Finite-size gap criteria for a 4-state chain with a matrix-product ground state

On an infinite chain with the states |0⟩, |1⟩, |2⟩, |3⟩, Ω has amplitudes ⋯A(s₁)A(s₂)⋯, where
A(0) = [[1,1], [−3,−2]]
A(1) = [[2,2], [1,1]]
A(2) = [[0,2], [2,−1]]
A(3) = [[1,0], [1,1]]
In H = Σhᵢ, each h projects 2 adjacent sites on the kernel of their density matrix in Ω. Bound the bulk gap Δ.

All bounds are rounded outwards (lower ones down, upper ones up). The percentage width comes from the printed bounds.

The entries of A(s₁)A(s₂) give the 2-site states that occur in Ω:
(1,1): −2|00⟩ + 3|01⟩ + 2|02⟩ + 2|03⟩ − 4|10⟩ + 6|11⟩ + 4|12⟩ + 4|13⟩ − 6|20⟩ + 2|21⟩ + 4|22⟩ + 2|23⟩ + |30⟩ + 2|31⟩ + |33⟩
(1,2): −|00⟩ + 3|01⟩ + |02⟩ + |03⟩ − 2|10⟩ + 6|11⟩ + 2|12⟩ + 2|13⟩ − 4|20⟩ + 2|21⟩ − 2|22⟩ + 2|23⟩ + |30⟩ + 2|31⟩ + 2|32⟩
(2,1): 3|00⟩ − 8|01⟩ − 4|02⟩ − 5|03⟩ − 2|10⟩ + 3|11⟩ + 2|12⟩ + 2|13⟩ + 5|20⟩ + 3|21⟩ − 2|22⟩ + |23⟩ − 2|30⟩ + 3|31⟩ + 2|32⟩ + 2|33⟩
(2,2): |00⟩ − 8|01⟩ − 4|02⟩ − 2|03⟩ − |10⟩ + 3|11⟩ + |12⟩ + |13⟩ + 4|20⟩ + 3|21⟩ + 5|22⟩ − |23⟩ − |30⟩ + 3|31⟩ + |32⟩ + |33⟩
They span 4 of 16 dimensions. Products of length 1 span all 2×2 matrices and 2 sites have exactly 4 zero-energy states. So on any longer stretch those differ only by their end indices, and Ω is the infinite chain's only one. The range of h is the orthogonal complement, spanned by these vectors:
|10⟩ + |12⟩
|10⟩ + |13⟩
|21⟩ − |31⟩
|10⟩ + |23⟩ + |31⟩ − |32⟩
|01⟩ − |02⟩ + |03⟩ + |12⟩ + |20⟩ − |30⟩
|01⟩ − |03⟩ + |10⟩ + |21⟩ − |23⟩ + |31⟩ − |32⟩ + |33⟩
|00⟩ + |01⟩ − |02⟩ − |03⟩ + |22⟩ + |23⟩ − |31⟩ + |32⟩ − |33⟩
|00⟩ − |01⟩ + |02⟩ − |20⟩ − |30⟩ − 2|33⟩
|01⟩ − 2|02⟩ − |10⟩ − |11⟩ + |21⟩ + |30⟩
|02⟩ + |03⟩ − |11⟩ + |21⟩ − 2|30⟩ + |31⟩ + |32⟩
2|00⟩ + |02⟩ + |10⟩ + |11⟩ − |23⟩ + |30⟩ − |32⟩ + |33⟩
|00⟩ − |02⟩ + |10⟩ + |11⟩ − |13⟩ − |20⟩ − |21⟩ − |32⟩ + 2|33⟩

H² is H plus anticommutators, and only those of overlapping terms can be negative. Projectors obey {h₁,h₂} ≥ −c(h₁ + h₂), where c² is the largest eigenvalue x < 1 of h₁h₂. Its distinct blocks with such an x above 0:
On the 64 states connected to |000⟩ h₁ and h₂ have ranks 48 and 48; x = 0.379
So c ≤ 0.616: H² ≥ (1 − 2c)H has coefficient −0.232 and fails.

Finite-size criteria. Let εₘ be the least nonzero level of m consecutive terms. Here ε₄ ≥ 0.2028, so for weights wⱼ the translates of (Σwⱼhⱼ)² sum to at least ε₄(Σwⱼ)²H/4, by Cauchy–Schwarz. That sum counts the products of terms n apart with weight qₙ = Σwⱼwⱼ₊ₙ. Compared with q₁H², it lacks only products of commuting terms, which are ≥ 0, and h² = h bounds its excess.
Knabe's flat weights: w = (1, 1, 1, 1), q = (4, 3, 2, 1), so 3H² + H ≥ (4²/4)·0.2028H, which is empty unless ε₄ > 1/4.
Gosset and Mozgunov's j(m + 1 − j): w = (2, 3, 3, 2), q = (26, 21, 12, 4), so 21H² + 5H ≥ (10²/4)·0.2028H, and Δ ≥ 1/300.

The transfer map E(X) = ΣA(s)XA(s)ᵀ is [[6,5,5,9], [0,1,3,−2], [0,3,1,−2], [15,6,6,7]] on X₁₁,X₁₂,X₂₁,X₂₂. From (x + 2)(x − 16)(x² − x − 33) = 0 its top eigenvalue is λ = 16, with left eigenvector L = [[12,9], [9,8]] and right R = [[22,−5], [−5,30]]. The next in modulus is 6.27, so the correlation length is 1.07.

One site has density matrix [[750,−1240,−665,−730], [−1240,3864,1884,1653], [−665,1884,1104,843], [−730,1653,843,906]]/6624. A single mode Σₓe^(ikx)(Oₓ − ⟨O⟩)Ω is orthogonal to Ω, so Δ is at most its energy f/S, where f and S are the Fourier sums over all x of ⟨O₀†HOₓ⟩ and of the connected Cₓ = ⟨O₀†Oₓ⟩. Cₓ and S come from unrounded values. The 9 best distinct bounds from the |s⟩⟨t|, with k the best multiple of π/2 or π/3 for each O:
O | ⟨O⟩ | C₀, C₁, C₂ | f | k | S | Δ ≤
|0⟩⟨0| | 0.113 | 0.100, −0.0100, 0.00435 | 0.1207 − 0.002399 cos k | π | 0.1326 | 0.929
|0⟩⟨1| | −155/828 | 0.548, 0.0256, 0.00221 | 0.62983 + 0.13797 cos k | π | 0.50239 | 0.980
|0⟩⟨2| | −0.100 | 0.157, −0.00952, 0.00347 | 0.193 + 0.0120 cos k | π | 0.186 | 0.974
|0⟩⟨3| | −0.110 | 0.125, −0.00751, 0.00259 | 0.1510 + 0.01652 cos k | π | 0.1475 | 0.912
|1⟩⟨0| | −155/828 | 0.0782, 0.0256, 0.00221 | 0.08925 + 0.04029 cos k | 0 | 0.1361 | 0.952
|1⟩⟨1| | 7/12 | 35/144, −7/576, 35/2304 | 0.2889 + 0.02583 cos k | π | 0.3033 | 0.868
|1⟩⟨2| | 157/552 | 0.0858, −0.000732, 0.00354 | 0.114 + 0.00278 cos k | π | 0.0945 | 1.18
|1⟩⟨3| | 0.250 | 0.0745, 0.0179, 0.00178 | 0.08670 + 0.02104 cos k | 0 | 0.1180 | 0.914
|2⟩⟨0| | −0.100 | 0.103, −0.00952, 0.00347 | 0.155 − 0.0126 cos k | π | 0.132 | 1.27
Optimizing a plane wave of one tensor B that replaces the A's on 1, 2, 3, 4 sites (12, 48, 192, 768 parameters, 4 s) gives Δ ≤ 0.254, 0.253, 0.253, 0.253 at k = π.

The lower bounds from each length follow, except Knabe's, which is never positive. A semidefinite program also finds a γ for which H² − γH splits into positive m-term pieces and positive distant products, so Δ ≥ γ.
m | largest matrix | εₘ ≥ | Gosset–Mozgunov | unknowns in the program | γ | seconds
2 | 64 | 0.3844 | none | 78 | 0.00394 | 0.04
3 | 256 | 0.2463 | none | 1830 | 0.129 | 4
4 | 1024 | 0.2028 | 1/300 | – | not run | 1

So 0.129 ≤ Δ ≤ 0.253, a width of 49% of the upper bound.

Multiplying A(1) by t and rebuilding h gives these brackets, from γ on 3 terms and B on 3 sites:
t | correlation length | Δ
1/3 | 1.54 | 0.0904 to 0.0923
1/2 | 1.68 | 0.0976 to 0.106
1 | 1.07 | 0.129 to 0.253
2 | 0.528 | 0.253 to 0.256
3 | 0.385 | 0.239 to 0.240